Umbrella motion of aniline

Let x measure the pyramidal distortion at N in aniline (SMILES Nc1ccccc1), as mass-weighted distance from planarity along a relaxed path, in units of 0.78 √u Å. In cm⁻¹, on the whole line,

H = −27.7 d²/dx² + V, V = −1766x² + 1680x⁴.

V was fitted to MP2/def2-TZVP energies for |x| ≤ 1.2 (rms error 50 cm⁻¹); the rounded numbers define H. Bound the lowest even and odd levels, E₀ and E₁, and their difference δ. All claims are about this model, not about experiment.

Bounds, including derived ones and any figure marked "at most", are rounded outwards (lower ones down, upper ones up). Widths, ratios and the percentage come from the printed numbers.

V has minima of −464.1 at x = ±0.725, with harmonic quantum 625.6. A tangent to V as a function of x² is an oscillator that lies under it:

V ≈ −477.3 + 24.88x² + 1680(x² − 0.533)².

Dropping the last term gives E₀ ≥ −452, from −477.3 + √(27.7·24.88). That falls short of the best upper bound below by 95% of the zero-point energy, 257.8. The tangent at x² = 0.58 gives E₁ ≥ −352, from −565.2 + 3√(27.7·182.8).

Bazley and Fox keep part of what was dropped: R² ≥ RPR for any projector P. For that take

V = −9676.8 + 6298x² + 1680(x² − 2.4)².

Its oscillator has states |n⟩ at −9676.8 + 417.678(2n + 1), and R = x² − 2.4 has ⟨n|R|n⟩ = 0.03316(2n + 1) − 2.4 and ⟨n + 2|R|n⟩ = 0.03316√((n + 1)(n + 2)). The rest of V is 1680R². With P on the first N states of a given parity, only finitely many levels move. For N = 1, R|0⟩ = −2.367|0⟩ + 0.04689|2⟩, so the even block is

[152.1, −186.5; −186.5, −7584.7],

with lowest eigenvalue at least −7590; the first unmoved even level is −5918. The smaller of the two bounds E₀, and is still below the tangent bound. Upper ends in the table are Ritz values in the same N + 1 states.

N | E₀ | E₁ | δ | width/final δ | time
1 | [−7590, −3] | [−6756, 129] | [−6753, 7719] | 320 | 7 ms
2 | [−5924, −98] | [−5093, −40] | [−4995, 5884] | 240 | 7 ms
4 | [−2614, −194] | [−1797, −154] | [−1603, 2460] | 91 | 10 ms
6 | [−206.60, −206.18] | [−161.687, −161.623] | [44.49, 44.98] | 0.011 | 10 ms
8 | [−206.2835, −206.2749] | [−161.6457, −161.6424] | [44.629, 44.642] | 0.00029 | 8 ms
10 | [−206.275287, −206.275275] | [−161.642678, −161.642663] | [44.632597, 44.632624] | 6.0×10⁻⁷ | 10 ms

The two brackets separate at N = 6. At N = 4 the lower bound on E₀ is off by at most 2500 and the upper one by at most 13. The last row also gives E₂ in [192.26747, 192.26752] and E₃ in [474.08195, 474.08211]. Since E₀ < V(0) = 0, the ground state of aniline dips at planarity; the higher eigenvalues of the last row's matrices show that exactly 2 levels lie below the barrier. E₃ − E₂ is 6.3 times δ. The semiclassical estimate 625.6·exp(−1.112)/√(eπ) = 70.4, with the barrier integral at the harmonic level, is 1.58 times δ.

With the same V and other masses, and R chosen afresh for each:

change | kinetic coefficient | N | E₀ | δ | lower end/44.632597
D for H on N | 15.8 | 10 | [−252.243, −252.242] | [12.230, 12.231] | 0.274
T for H on N | 11.6 | 10 | [−277.168, −277.167] | [4.9655, 4.9656] | 0.111

Gaps and ratios use the printed bounds unless stated. Intermediate decimals and uncertified values are each rounded from full precision. The final bounds are the row N = 10, and the worked block is the row N = 1.